Weighted clusters for the transverse-field Ising ferromagnet on the simplex-decorated hyperhoneycomb lattice, J = (−0.5, −1, −1, −1), h = 1.5

Spins 1/2 with Pauli matrices X, Y, Z sit on the infinite hyperhoneycomb lattice with every site replaced by a fully connected group of sites, one for each of its bonds. Its 3D cell has twelve sites (A1 to A8, B1 to B4), and B4(0,0,−1) is B4 shifted by (0,0,−1) cells. Each cell's 18 bonds form four symmetry classes:
class 1, J₁ = −0.5: A1–B1, A2–B2, A3–B1, A4–B3, A5–B3, A6–B4, A7–B2, A8–B4 (making three-site paths)
class 2, J₂ = −1: A1–A3, A2–A7, A4–A5, A6–A8 (making dimers)
class 3, J₃ = −1: B1–B3, B2–B4(0,0,−1) (making dimers)
class 4, J₄ = −1: A1–A2, A3–A7(0,1,0), A4–A6, A5–A8(−1,0,0) (making dimers)
H = Σ J ZᵢZⱼ − h Σ Xᵢ counts each bond once, with h = 1.5. Bound the ground-state energy per site, e.

Bounds are rounded outwards (lower ones down, upper ones up). Gaps and percentages come from the printed numbers.

Let z₁, z₂, z₃, z₄ be the means of ⟨ZZ⟩ over each class and x(A), x(B) those of ⟨X⟩ over each letter's sites. Then e = −(1/3)z₁ − (1/3)z₂ − (1/6)z₃ − (1/3)z₄ − x(A) − 0.5 x(B). A site's X term anticommutes with its half of its bonds, of norm 1.25 at an A site and 1 at a B site. Their squares add, so e ≥ −(2/3)√(1.5² + 1.25²) − (1/3)√(1.5² + 1²) ≥ −1.9027.

Any state bounds e from above. These repeat a unit along the given cell vectors, perhaps with commuting or disjoint gates on top, so that interval arithmetic can evaluate them on the infinite lattice.
optimized unit | repeated by | e ≤
twelve unentangled spins | (1,0,0) (0,1,0) (0,0,1) | −1.6522
twelve spins with 18 commuting gates exp(−iθSᶻSᶻ), one a bond, in local axes | (1,0,0) (0,1,0) (0,0,1) | −1.6835
two 12-site clusters | (1,1,0) (1,0,−1) (1,−1,0) | −1.6811
two 12-site clusters joined by four 4-site gates | (1,1,0) (1,0,−1) (1,−1,0) | −1.6922

For Anderson's cluster bound, spread one cell's total couplings, −4 for z₁, −4 for z₂, −2 for z₃, −4 for z₄, −12 for x(A) and −6 for x(B), over the matching terms in a cluster, to make an operator W. Averaged over its symmetry copies, ⟨W⟩ = 12e in the ground state, so e ≥ λ/12 for its lowest eigenvalue λ. The weights can be tuned, and other terms added with weights that cancel over equivalent places, since neither changes that average. These are four of 34 clusters tried with tuned weights, each the best trade-off of bound and simplicity in its size range, except III, picked as a weaker contrast:
I, A1 with its three neighbours and three further sites: A1, A3, B1, A2, A7(0,1,0), B3, A7
II, B1 with its three neighbours and four further sites: B1, B3, A1, A3, A2, A7(0,1,0), A7, A2(0,1,0)
III, B1 with two of its three neighbours and six further sites: B1, A1, A3, A2, A7(0,1,0), B2, B2(0,1,0), B4(0,0,−1), B4(0,1,−1)
IV, a class-4 bond with its four neighbours and four further sites: A1, A2, B1, B2, A3, A7, B3, B4(0,0,−1), A3(0,−1,0), A7(0,1,0)

The table has certified lower bounds on e, with the number of free weights in brackets. The gap is from a row's best bound to the best trial state's energy, relative to that energy's magnitude, 1.6922.
cluster | sites | bonds by class | equal weights | tuned weights | added pair terms | added three-site terms | gap | seconds
I | 7 | 2+2+1+2 | −1.7809 | −1.7202 (8) | −1.7186 (29) | −1.7186 (107) | 1.6% | 2
II | 8 | 2+3+1+2 | −1.7844 | −1.7168 (4) | −1.7151 (9) | −1.7150 (23) | 1.3% | 0.6
III | 9 | 4+1+2+2 | −1.7720 | −1.7338 (4) | −1.7248 (9) | −1.7246 (23) | 1.9% | 0.7
IV | 10 | 4+2+2+3 | −1.7691 | −1.7111 (5) | −1.7094 (21) | −1.7094 (85) | 1.0% | 5
On IV, tuned weights close 75% of the gap from −1.7691, added pair terms 2.2% and added three-site terms none. The 8 sites of II beat the 9 of III by 0.0096.

Number the sites of IV from 1 to 10. Each row's terms share its weight evenly.
for | terms | equal weight | mean in a ground state of that W | tuned weight
z₁ | 1–3, 2–4 | −2 | 0.566 | −2.8
z₁ | 3–5, 4–6 | −2 | 0.554 | −1.2
z₂ | 1–5, 2–6 | −4 | 0.629 | −4
z₃ | 3–7, 4–8 | −2 | 0.384 | −2
z₄ | 1–2 | −4/3 | 0.535 | −2.9
z₄ | 5–10, 6–9 | −8/3 | 0.400 | −1.1
x(A) | 1, 2 | −4 | 0.655 | −8
x(A) | 5, 6 | −4 | 0.683 | −3.7
x(A) | 9, 10 | −4 | 0.908 | −0.3
x(B) | 3, 4 | −3 | 0.730 | −5.1
x(B) | 7, 8 | −3 | 0.916 | −0.9
Equal weights let x(A) be 0.655 on site 1 but 0.908 on the equivalent site 9. Tuning gives these two terms the weights −4.0 and −0.15, and both means become 0.767 in a mixture of the tuned W's lowest states. With these rounded weights, interval Cholesky factorization proves W ≥ −20.5329, so e ≥ −1.7111.

That optimum still tells apart operators that the lattice makes equivalent. Added terms equalize the set below, the best of up to four tried, using one of the 16 further free weights.
added terms | mean beforehand | weight
Z₁Z₈, Z₂Z₇ | 0.292 | −0.3
Z₈Z₉, Z₇Z₁₀ | 0.397 | 0.3
The eleven earlier weights are now −2.6, −1.4, −4, −2, −2.7, −1.3, −7.8, −4, −0.2, −5.2, −0.8. With this rounding, W ≥ −20.5173, so e ≥ −1.7098, a gain of 0.0013. The table's −1.7094 comes from a separate certificate, with all 21 free weights tuned to seven decimals.

The best lower bound is the table's entry for IV with added pair terms, whose certificate isn't printed. So −1.7094 ≤ e ≤ −1.6922, which is 0.0400 to 0.0572 below the unentangled state's −1.6522. Quantum Monte Carlo on 1728 sites at temperature 1/10 gives an uncertified −1.6948 ± 0.0004, 85% of the way from the lower bound to the upper.
uncertified mean | optimum of cluster IV | best trial state | difference × coefficient in e
z₁ | 0.3950 | 0.4051 | −0.0034
z₂ | 0.4955 | 0.5040 | −0.0028
z₃ | 0.4403 | 0.4385 | 0.0003
z₄ | 0.4787 | 0.4873 | −0.0029
x(A) | 0.7639 | 0.7475 | 0.0164
x(B) | 0.8313 | 0.8123 | 0.0095
The last column adds up to 0.0171, which differs from cluster IV's gap of 0.0172 owing to rounding.

Retuning cluster IV, without added terms, at other values of h gives these bounds, beside some of its uncertified means:
h | e ≥ | x(A) | x(B)
0 | −1.1667 | 0.00 | 0.00
0.5 | −1.2213 | 0.20 | 0.25
1 | −1.3919 | 0.45 | 0.53
2 | −2.1424 | 0.90 | 0.93
2.5 | −2.6092 | 0.94 | 0.96
3.5 | −3.5753 | 0.97 | 0.98
Used as a trial state at another h, the original ground state has energy e + (−(2/3)x(A) − (1/3)x(B))(h − 1.5), which can't be below that row's bound. Since e ≤ −1.6922, h = 2 gives (2/3)x(A) + (1/3)x(B) ≤ (−2.1424 + 1.6922)/(−0.5) ≤ 0.901 and h = 1 gives (2/3)x(A) + (1/3)x(B) ≥ (−1.3919 + 1.6922)/0.5 ≥ 0.600.